Li²⁺ in a spherical cavity with a harmonic potential and a Robin wall: Temple and Lehmann bounds

In atomic units, H = −½∇² − 3/r + 0.125r² acts in the 3D continuum region r < 2, with ∂ψ/∂r = −ψ at r = 2. Enclose E, the lowest level with ℓ = 0. Levels are counted within that sector.

Bounds, including intermediate ones, are rounded outwards (lower ones down, upper ones up). Gaps and percentages come from the printed numbers.

If E < ρ ≤ E₂, the second level, then (H − E)(H − ρ) ≥ 0. That gives Temple's E ≥ ⟨H⟩ − variance/(ρ − ⟨H⟩) whenever ⟨H⟩ < ρ. A polynomial with one node whose local energy Hψ/ψ is proved to exceed −0.75 shows that E₂ does too. Rounding down, take ρ = −0.8.

Put r = 2x and write the radial function as f(x). On 0 < x < 1,
  Hf = [−x f″ − 2f′ − (12 − 4x³)f]/(8x).
The measure is x² dx, and f needs f′(1) = −2f(1). The first four basis functions are
  f₁ = 3 − 2x,  Hf₁ = −4/x + 3 + (3/2)x² − x³
  f₂ = 4x − 3x²,  Hf₂ = −1/x − 15/4 + (9/2)x + 2x³ − (3/2)x⁴
  f₃ = 5x² − 4x³,  Hf₃ = −15/4 − (3/2)x + 6x² + (5/2)x⁴ − 2x⁵
  f₄ = 6x³ − 5x⁴,  Hf₄ = −9x + (7/2)x² + (15/2)x³ + 3x⁵ − (5/2)x⁶
i, j | ⟨fᵢ, fⱼ⟩ | ⟨fᵢ, Hfⱼ⟩ | ⟨Hfᵢ, Hfⱼ⟩
1, 1 | 4/5 | −173/105 | 16273/2520
1, 2 | 3/5 | −817/840 | 817/252
2, 2 | 17/35 | −62/105 | 99241/55440
1, 3 | 10/21 | −1661/2520 | 2997/1540
2, 3 | 17/42 | −124/315 | 11321/9240
3, 3 | 22/63 | −167/693 | 238877/240240
1, 4 | 11/28 | −407/840 | 51493/36960
2, 4 | 29/84 | −5143/18480 | 472037/480480
3, 4 | 11/36 | −181/1232 | 190591/205920
4, 4 | 3/11 | −548/9009 | 21607/21840

Alone, f₁ has ⟨H⟩ = −173/84 ≈ −2.0595 and variance 3.8303. Subtracting 3.8303/1.2595 ≈ 3.0411 gives E ≥ −5.11.
The 2×2 secular equation 6720ε² + 24816ε + 6325 = 0 has roots −3.4174 and −0.27541 (rounded up), so E ≤ −3.4174. Lehmann's vector, which maximizes the Temple bound, is near
  f = 4f₁ + f₂ = 12 − 4x − 3x²,
  Hf = −17/x + 33/4 + (9/2)x + 6x² − 2x³ − (3/2)x⁴,
with ⟨H⟩ = −3647/1899 ≈ −1.92 and variance 3.558. Subtracting 3.558/1.12 ≈ 3.18 gives E ≥ −5.10.
The 3×3 secular equation 158400ε³ + 213480ε² − 2232450ε − 1576201 = 0 has roots −4.1604, −0.68400 and 3.4967 (rounded up), so E ≤ −4.1604. Lehmann's vector is near
  f = 2f₂ − f₃ = 8x − 11x² + 4x³,
  Hf = −2/x − 15/4 + (21/2)x − 6x² + 4x³ − (11/2)x⁴ + 2x⁵,
with ⟨H⟩ = −3563/2332 ≈ −1.528 and variance 2.500. Subtracting 2.500/0.728 ≈ 3.434 gives E ≥ −4.97.
The 4×4 secular equation ε⁴ − 8.71116ε³ − 34.7272ε² + 127.340ε + 109.417 ≈ 0 has roots −4.4152, −0.73999, 3.1149 and 10.752 (rounded up), so E ≤ −4.4152. Lehmann's vector is near
  f = f₁ − f₂ + 3f₃ − 2f₄ = 3 − 6x + 18x² − 24x³ + 10x⁴,
  Hf = −3/x − 9/2 + 9x + (25/2)x² − 18x³ + 9x⁴ − 12x⁵ + 5x⁶,
with ⟨H⟩ = −77026/40131 ≈ −1.919 and variance 3.326. Subtracting 3.326/1.119 ≈ 2.972 gives E ≥ −4.90.

More polynomials close the gap, which is given relative to Δ = E₂ − E ≈ 3.72:
functions | Ritz upper | Temple with Ritz's vector | Lehmann lower | gap/Δ | seconds
1 | −2.0 | −5.2 | −5.2 | 0.86 | 0.001
2 | −3.4 | −6.9 | −5.1 | 0.46 | 0.002
3 | −4.16 | −6.49 | −4.91 | 0.20 | 0.004
4 | −4.41 | −5.17 | −4.88 | 0.13 | 0.004
6 | −4.4624 | −4.4743 | −4.4693 | 0.0019 | 0.008
8 | −4.462717 | −4.462758 | −4.462736 | 5.1e-6 | 0.01
11 | −4.46271791815 | −4.46271791946 | −4.46271791863 | 1.3e-10 | 0.02

At ρ = −0.8, raising the lower bound from −4.88 to −4.46271791863 closes 89% of the 4-function gap.

The sector's lowest level of H + g/r is concave in g, with slope ⟨1/r⟩. Local-energy bounds put it above −4.1660 at g = 0.1, above −4.7695 at g = −0.1 and below −4.4627 at g = 0. The two chords give 2.96 ≤ ⟨1/r⟩ ≤ 3.07.